The low levels of HeH₃⁴⁺ as a square

Nuclei 1–4, of charges 1, 2, 1, 1, are fixed in order around a square of side 2 about the origin of the xy plane, with 1 on the x axis. An electron in ℝ³, at distances r₁, …, r₄ from them, has H = −½Δ − 1/r₁ − 2/r₂ − 1/r₃ − 1/r₄ in atomic units. Which levels lie below −1.53125, and in what order?

Bounds are rounded outwards (lower ones down, upper ones up). Gaps come from the printed bounds.

The point group C₂v makes the sites within {1,3} equivalent. Its 4 symmetry sectors are named here by a function that belongs to each, about the centroid, (s) being the invariant one. The second level of (s) is called 2(s). One s orbital on each of the 4 sites spans 3×(s) and (x), and the 12 p orbitals span 4×(s), 4×(x), 3×(z) and (xz).

The table gives the distances Rᵢⱼ and, from their unrounded values, the potential of the other charges Zⱼ and ⟨H⟩ (rounded up) in each nucleus's own 1s orbital.
site | to 1 | to 2 | to 3 | to 4 | Σ Zⱼ/Rᵢⱼ | 1s energy
1 | 0 | 2 | 2.83 | 2 | 1.85 | −2.26
2 | 2 | 0 | 2 | 2.83 | 1.35 | −3.35
4 | 2 | 2.83 | 2 | 0 | 1.71 | −2.14

By Birman–Schwinger, the levels below −(1.75)²/2 are as many as the eigenvalues above 1.75 of Σ ZᵢPᵢₙ/n, where Zᵢ is site i's charge and Pᵢₙ projects on its shell n of Sturmians (hydrogen orbitals with exponent 1.75) in the inner product of −½Δ + 1.53125. Past shell N, replacing 1/n by 0 can only lower that count, and by 1/(N+1) only raise it. The larger count is finite once 5/(N+1) < 1.75, from N = 2 on. Interval arithmetic gives these numbers of levels in each sector, and of states in all:
N | (s) | (x) | (z) | others | states | time
2 | 1–8 | 0–4 | 0–3 | 0–1 | 1–16 | 30 ms
3 | 2–5 | 1–2 | 0–1 | 0 | 3–8 | 40 ms
4 | 2–3 | 1 | 1 | 0 | 4–5 | 40 ms
6 | 3 | 1 | 1 | 0 | 5 | 70 ms
So exactly 5 states, not counting spin, lie below −1.53125.

Moving the exponent from 1.75 until a count changes encloses each level E.
level | N=4 (0.1 s) | N=8 (0.4 s) | N=13 (5.8 s) | functions | last gap/(−E)
1(s) | [−3.63, −3.08] | [−3.433, −3.337] | [−3.406, −3.377] | 959 | 0.9%
2(s) | [−2.50, −2.23] | [−2.423, −2.386] | [−2.413, −2.402] | 959 | 0.5%
3(s) | [−1.83, −1.33] | [−1.702, −1.657] | [−1.689, −1.674] | 959 | 0.9%
1(x) | [−2.19, −2.00] | [−2.142, −2.124] | [−2.1368, −2.1321] | 861 | 0.2%
1(z) | [−1.717, −1.631] | [−1.6990, −1.6943] | [−1.69796, −1.69722] | 770 | 0.04%
Of 7 pairs of levels in different sectors, these columns order 6, 6 and 7. N = 13 proves 1(s) < 2(s) < 1(x) < 1(z) < 3(s).

The first excitation, to 2(s), costs between 0.964 and 1.01.

With all lengths times 2, N = 13 gives 1(s) in [−2.73, −2.61], 2(s) in [−1.534, −1.521], 1(x) in [−1.448, −1.435], 1(z) in [−1.1679, −1.1635] and 3(s) in [−1.334, −1.313]. So on the way 1(z) crosses 3(s).